Onsager's lower bound for Gd¹⁷⁺

Gd¹⁷⁺ (silver-like gadolinium) has 47 electrons and a fixed nucleus, with H = Σᵢ(−½∇ᵢ² − 64/rᵢ) + W (continuum, nonrelativistic, atomic units), where W sums 1/rᵢⱼ over 1081 pairs. Bound its lowest energy E by replacing W with a one-electron potential.

Bounds are rounded outwards (lower ones down, upper ones up). Gaps and percentages come from the printed numbers.

The Hartree–Fock determinant [Kr] 4d¹⁰ 4f ²F° gives E ≤ −10726. Its repulsion, 3302, is a spherical Hartree energy of 3525 less X = 223 for exchange and self-interaction. Dropping W leaves hydrogenic shells with 2, 8, 18 and 19 electrons, so E ≥ −64²(2/2 + 8/8 + 18/18 + 19/32) = −14720.

Smear each electron into a unit cloud ∝ exp(−|x − xᵢ|²/s²). By Newton's theorem two clouds repel by at most 1/rᵢⱼ, and the 47 clouds minus any screening charge σ have positive Coulomb energy, a square that we drop. If σ is a sum of Gaussians with charges q and radii a,

W ≥ Σᵢu(rᵢ) − D,  u(r) = Σq erf(r/√(a² + s²))/r − 1/(√(2π)s),  D = ΣΣqq′/√(π(a² + a′²)).

The electrons are now independent, so E is at least the sum of the 47 lowest levels of −½∇² − 64/r + u, less D. One Gaussian, with q = 39.3, a = 0.2 and s = 0.061, makes u = 39.3 erf(r/√0.043721)/r − 1/(0.061√(2π)) and D = 39.3²/(0.2√(2π)) ≤ 3080.82. Sturm counts bound the levels from below, per electron: 1s² −1843.64, 2s² −321.73, 2p⁶ −317.60, 3s² −83.28, 3p⁶ −78.03, 3d¹⁰ −65.94, 4s² −38.94, 4p⁶ −36.75, 4d¹⁰ −32.29, 4f −26.12, so E ≥ −8177.88 − 3080.82 ≥ −11259.

Mean radii run from 0.024 to 0.61, so let each electron take, at each r, the allowed s that makes u largest. Each row refits the parameters (the first four rows start from the later ones), and its gap is measured from −10726.

Gaussians in σ | total charge | allowed widths | E ≥ | gap | gap/X | seconds
1 | 39.3 | 0.061 | −11259 | 533 | 2.39 | 0.8
4 | 47.02 | 0.053 | −11119 | 393 | 1.76 | 0.8
4 | 47 | 0.033, 0.1 | −11001 | 275 | 1.23 | 0.9
4 | 46.93 | 0.027, 0.062, 0.16 | −10967 | 241 | 1.08 | 1
1 | 37.8 | all | −11147 | 421 | 1.89 | 0.5
2 | 45.1 | all | −10961 | 235 | 1.05 | 0.6
3 | 46.6 | all | −10939 | 213 | 0.955 | 2
4 | 47 | all | −10937 | 211 | 0.946 | 4

Of the first row's gap, more Gaussians alone remove 26%, free widths alone 21%, and both 60%.

With the single width 0.053, (q, a) = (0.92, 0.06), (4.8, 0.069), (17.1, 0.16), (24.2, 0.48) gives D ≤ 3289.70 and, per electron, the lower bounds 1s² −1812.66, 2s² −308.32, 2p⁶ −300.10, 3s² −82.47, 3p⁶ −77.03, 3d¹⁰ −64.77, 4s² −31.82, 4p⁶ −29.56, 4d¹⁰ −25.07, 4f −19.49, so E ≥ −7828.57 − 3289.70 ≥ −11119.

The last row's (q, a) = (1.7, 0.023), (5.7, 0.066), (16.4, 0.17), (23.2, 0.49) gives D ≤ 3454.44 (the unrounded sum of self-energies near 50.1, 196, 631, 438 and cross terms near 156, 183, 90.7, 578, 302, 828). At a few radii, with one term for each Gaussian and the smeared electron's self-energy last, adding the terms as rounded:

r | best s | u(r) | screened charge 64 − ru
0.01 | 0.016 | 66 + 94 + 108 + 53 − 25 = 296 | 61.0
0.02 | 0.018 | 57 + 91 + 108 + 53 − 22 = 287 | 58.3
0.05 | 0.027 | 32.4 + 77.4 + 104.6 + 53.2 − 14.8 = 252.8 | 51.4
0.1 | 0.042 | 16.9 + 53.0 + 95.2 + 52.5 − 9.5 = 208.1 | 43.2
0.2 | 0.069 | 8.5 + 28.4 + 71.9 + 50.2 − 5.8 = 153.2 | 33.4
0.5 | 0.16 | 3.40 + 11.40 + 32.72 + 38.51 − 2.49 = 83.54 | 22.2
1 | 0.36 | 1.70 + 5.70 + 16.39 + 22.74 − 1.11 = 45.42 | 18.6

Its lowest levels, beside those of the bare nucleus:

subshell | electrons | −64²/2n² | level ≥ | running sum
1s | 2 | −2048 | −1765.74 | −3531.48
2s | 2 | −512 | −297.58 | −4126.64
2p | 6 | −512 | −285.19 | −5837.78
3s | 2 | −228 | −78.92 | −5995.62
3p | 6 | −228 | −73.17 | −6434.64
3d | 10 | −228 | −62.14 | −7056.04
4s | 2 | −128 | −27.34 | −7110.72
4p | 6 | −128 | −24.98 | −7260.60
4d | 10 | −128 | −20.65 | −7467.10
4f | 1 | −128 | −15.22 | −7482.32

So E ≥ −7482.32 − 3454.44 ≥ −10937, and the gap of 211 is 2.0% of the upper bound's size and 6.4% of the repulsion. Deleting each Gaussian in turn, without refitting, costs 50, 246, 792 and 475.

Evaluating each step in the determinant splits the gap (uncertified):

source | first row | last row
smearing | 226 | 92
square: clouds about their spherical mean | 165 | 116
square: that mean minus σ | 124 | 1
the rest: orbital relaxation, mesh and rounding | 18 | 2

The hole energy, u minus the potential of σ, stands in for exchange. Per electron:

orbital | ⟨r⟩ | s there | exchange | hole energy | ratio
1s | 0.024 | 0.019 | −22.3 | −33.8 | 1.5
2s | 0.10 | 0.042 | −9.01 | −15.7 | 1.7
2p | 0.086 | 0.038 | −8.92 | −17.4 | 2.0
3s | 0.26 | 0.087 | −4.32 | −7.83 | 1.8
3p | 0.25 | 0.084 | −4.17 | −8.22 | 2.0
3d | 0.22 | 0.075 | −3.98 | −8.64 | 2.2
4s | 0.57 | 0.19 | −2.09 | −3.85 | 1.8
4p | 0.58 | 0.19 | −1.93 | −3.84 | 2.0
4d | 0.59 | 0.19 | −1.61 | −3.71 | 2.3
4f | 0.61 | 0.20 | −1.43 | −3.38 | 2.4

Summed over the determinant's electrons, hole energies overshoot exchange by 23, 64, 78 and 38 in shells n = 1, 2, 3 and 4. The gap is 15 times the 4f orbital's binding energy, 14.3, far too coarse for ionization energies.